A lower bound from overlapping impurity models for a 10-site piece of the triangular lattice in the attractive Hubbard model

The sites, with one orbital each, lie on a triangular grid:

 1   2       3   4
   5   6   7   8
     9      10

The 15 nearest-neighbour bonds are 1–2, 3–4, 5–6–7–8, 1–5, 2–5, 2–6, 3–7, 3–8, 4–8, 5–9, 6–9, 7–10 and 8–10. The Hamiltonian is H = −t Σ hᵢⱼ + U Σ nᵢ↑nᵢ↓, where hᵢⱼ = Σσ (c†ᵢσ cⱼσ + h.c.) hops along a bond. Here t = 1 and U = −2, so energies are in units of t.

We bound E₀, the lowest energy of this finite lattice model with 11 electrons, by writing H as small impurity models plus free electrons.

Bounds are rounded outwards (lower ones down, upper ones up, after a tiny safety margin that can shift even round values). Gaps and their percentages come from the printed numbers.

The one-electron levels are −3.213, −2.756, −0.805, −0.516, 0.195, 0.673, 1.336, 1.479, 1.487 and 2.121, so 11 free electrons leave an open shell, with one in the orbital at 0.673. The best determinant found gives −19.853 and a Lanczos vector of spin 1/2 over 52,920 determinants gives E₀ ≤ −20.291. The difference, 0.438, serves as the correlation energy.

Let P be the spin-summed density matrix of free electrons at a temperature τ. For τ = 0.7, the best of seven tried for single sites, the chemical potential is 0.54 and the occupations, each rounded from its full value, are 1.99, 1.98, 1.74, 1.64, 1.24, 0.90, 0.49, 0.41 (×2) and 0.19. In P, site i is tied to just one other orbital, its bath fᵢ ∝ Σ Pᵢⱼcⱼ over j ≠ i. Since −2n↑n↓ = −(n − 1)² − (n − 1), we take from H, for each site, the two-orbital piece −(nᵢ − 1)² − vΣσ(c†ᵢσfᵢσ + h.c.) + a(nᵢ − 1) + b(Σσ f†ᵢσfᵢσ − 1), with fᵢ normalized. What remains has no interaction, and the lowest energies of all the parts add up to a lower bound, although the fᵢ overlap. A piece's lowest energy is taken over all electron numbers. Below, fᵢ is row i of 100P, rounded and without its smallest entries, for the first of the equivalent sites; v, a and b are tuned; and the slack is the piece's mean in the symmetry-averaged trial state less its bound.

sites | fᵢ ∝ | v | a | b | energy ≥ | slack
1, 4 | 41c₂ + 39c₅ − 16c₆ − 13c₉ − 5c₇ + 2c₃ + 2c₈ + 2c₁₀ | 0.49 | −0.38 | −0.24 | −1.6232 | 0.120
2, 3 | 41c₁ + 34c₆ + 32c₅ − 17c₉ − 3c₇ − 2c₃ + 2c₄ − 2c₁₀ | 0.48 | −0.29 | −0.3 | −1.5901 | 0.143
5, 8 | 40c₉ + 39c₁ + 32c₂ + 29c₆ − 7c₇ + 2c₄ | 0.63 | −0.1 | −0.31 | −1.8898 | 0.058
6, 7 | 41c₇ + 38c₉ + 34c₂ + 29c₅ − 16c₁ − 7c₈ − 6c₁₀ − 5c₄ − 3c₃ | 0.47 | −0.28 | −0.29 | −1.5701 | 0.129
9, 10 | 40c₅ + 38c₆ − 17c₂ − 13c₁ − 6c₇ − 2c₃ + 2c₄ − 2c₁₀ | 0.48 | −0.36 | −0.24 | −1.6001 | 0.061

The 10 pieces add up to at least −16.5466. H's one-body matrix less theirs has eigenvalues e = −1.050, −0.555, 0.673, 0.701, 0.703, 0.705, 0.861, 0.889, 1.000 and 1.653, and the remainder is Σ e(n − 1) over those orbitals, plus (U/2)(11 − 10) = −1. With 11 electrons Σ e(n − 1) is at least −3.932, so E₀ ≥ −1 − 3.932 − 16.5466 = −21.4786. The 10 pieces' slacks add up to 1.022, which is 86% of the 1.1876 between this and the upper bound.

With P unrounded, τ sets how far the baths reach. A piece can also be a bond with its baths (orthogonalized to it and each other), any one-body terms and tuned shares of U. Each bound is found and verified in about 0.1 s for sites and 0.9 s for bonds, and gaps are shares of the correlation energy.

τ | neighbours' share of Σ Pᵢⱼ², i ≠ j | E₀ ≥ from 10 sites | gap | E₀ ≥ from 15 bonds | gap
0.1 | 77% | −21.762 | 336% | −21.018 | 166%
0.2 | 79% | −21.692 | 320% | −20.997 | 161%
0.3 | 81% | −21.598 | 298% | −20.986 | 159%
0.5 | 87% | −21.480 | 271% | −20.957 | 152%
0.7 | 92% | −21.446 | 264% | −20.951 | 151%
1 | 96% | −21.447 | 264% | −20.972 | 155%
2 | 99% | −21.532 | 283% | −21.037 | 170%

At τ = 0.7, the 22 connected triples with their baths (up to six orbitals, 45 s) give E₀ ≥ −20.716, a gap of 97%. Without baths, the bounds and gaps are −24.517 (965%) for sites, −23.662 (770%) for bonds, −22.350 (470%) for triples and −21.518 (280%) for connected sets of four. At best, −20.716 ≤ E₀ ≤ −20.291. At other U, the best of those temperatures give:

U | best determinant | E₀ ≤ | τ | E₀ ≥ from sites | gap | τ | E₀ ≥ from bonds | gap
−0.5 | −15.0574 | −15.0907 | 0.3 | −15.4186 | 985% | 0.1 | −15.2222 | 395%
−1 | −16.619 | −16.746 | 0.5 | −17.361 | 484% | 0.2 | −17.051 | 240%
−4 | −27.070 | −28.180 | 1 | −30.288 | 190% | 1 | −29.500 | 119%
−8 | −44.582 | −45.978 | 2 | −49.659 | 264% | 2 | −48.726 | 197%